Stark shift of HPS at 100 kV/cm

Treat HPS as a rigid rotor with principal axes a, b and c, ignoring nuclear spin. Its calculated dipole (B3LYP/def2-TZVPPD) is 1.25 D along the a axis and 0.49 D along the b axis. With no angular momentum about the field, a state is a function of the field's direction n = (x, y, z) in the frame (a, b, c). In GHz, with its rounded rotational constants, a coupling of 0.5034 per D·kV/cm and L = −i n×∇ on the unit sphere,

H = 263.9 L_x² + 8.356 L_y² + 8.1 L_z² − 62.9x − 24.7y.

Bound its lowest eigenvalue E, and how well 100 kV/cm orients the dipole. All claims are about this model, not about experiment.

Bounds, including derived ones and any figure marked "at least", are rounded outwards (lower ones down, upper ones up), and the field term's minimum is rounded down. Gaps and percentages come from the printed bounds.

The field term alone gives E ≥ −67.5759. To use the kinetic energy, take Barta's bound E ≥ min Hψ/ψ with ψ = exp(k·n). The linear part of this local energy is (16.456k_x − 62.9)x + (272k_y − 24.7)y, when k_z = 0, and the rest is −263.9(n×k)_x² − 8.356(n×k)_y² − 8.1(n×k)_z². Cancelling the linear part, with k ≈ (3.82, 0.0908, 0), proves E ≥ −124.3, worse than before. The better choice k = (1.64, 0.083, 0) has

Hψ/ψ ≈ −35.912x − 2.124y − 0.056x² + 2.205xy − 21.786y² − 24.292z².

Add 24.3(x² + y² + z² − 1), which is zero, and complete the squares:

24.24(x + 0.04548y − 0.7406)² + 2.464(y − 0.09959)² + 0.007695z² − 37.623.

Done in exact fractions, this gives E ≥ −37.63.

From above, k = (1.9, 0.09, 0) has |⟨n⟩| = coth 2|k| − 1/(2|k|) = 0.738130, with |k| = 1.90213, and energy (0.738130/1.90213)(8.228·1.9² + 136·0.09² − 62.9·1.9 − 24.7·0.09). Hence E ≤ −35.28.

For a convergent ladder, keep the spherical harmonics up to J, and within the rest replace the field term by its minimum, about −67.5759. That lowers H and leaves only shell J + 1 coupled; higher shells lie above 8.1(J + 2)(J + 3) − 67.5759. At J = 0 the coupled levels solve E = −62.9²/[3(−51.12 − E)] − 24.7²/[3(204.42 − E)], the rest of shell 1 lies at 204.68, and the bound is the least of all these.

J | lower | Ritz (upper) | gap/|E| | time
0 | −71 | 0 | 200% | 3 ms
1 | −48 | −29 | 54% | 3 ms
2 | −36.1 | −34.8 | 3.7% | 4 ms
3 | −35.436 | −35.401 | 0.099% | 5 ms
4 | −35.42411 | −35.42358 | 0.0015% | 6 ms
5 | −35.423985 | −35.423980 | 1.4×10⁻⁵% | 7 ms
6 | −35.423984 | −35.423983 | 2.8×10⁻⁶% | 10 ms

So the exponentials miss E by 6.2% from below and 0.41% from above, and the ladder passes them at J = 2 and J = 3. Second-order perturbation theory, −(62.9²/16.456 + 24.7²/272)/3 = −80.9, is too low by at least 45. Harmonic libration about the field, with quanta 33.09 and 75.79, gives half their sum less 67.5759, or −13.14, too high by at least 22. Taken alone, the dipole along a gives [−35.011, −35.010] and the dipole along b gives [−0.74817, −0.74816]; their sum is too low by at least 0.33.

E is concave in the field, and its slope against the relative field is −√(62.9² + 24.7²)⟨cos⟩, for the angle between dipole and field. At 99 and 101 kV/cm it is at least −34.95084 and −35.89799, against at most −35.42398 midway. So (−34.95084 + 35.42398)/0.01 ≤ √(62.9² + 24.7²)⟨cos⟩ ≤ (−35.42398 + 35.89799)/0.01, and for HPS ⟨cos⟩ lies in [0.7001, 0.7015]. The last Ritz state has ⟨n⟩ = (0.74, 0.034, 0), uncertified, for a dipole along (0.931, 0.366, 0). The next eigenvalue of this H, 16.456 above E without a field, lies in [18.44600, 18.44601] by the last row's matrices, which is 53.8699 to 53.8700 above it.

Gaps and ratios use the printed bounds unless stated. Intermediate decimals and uncertified values are each rounded from full precision. The comparisons with E use the table's best bounds, which are tighter than the worked exponentials'.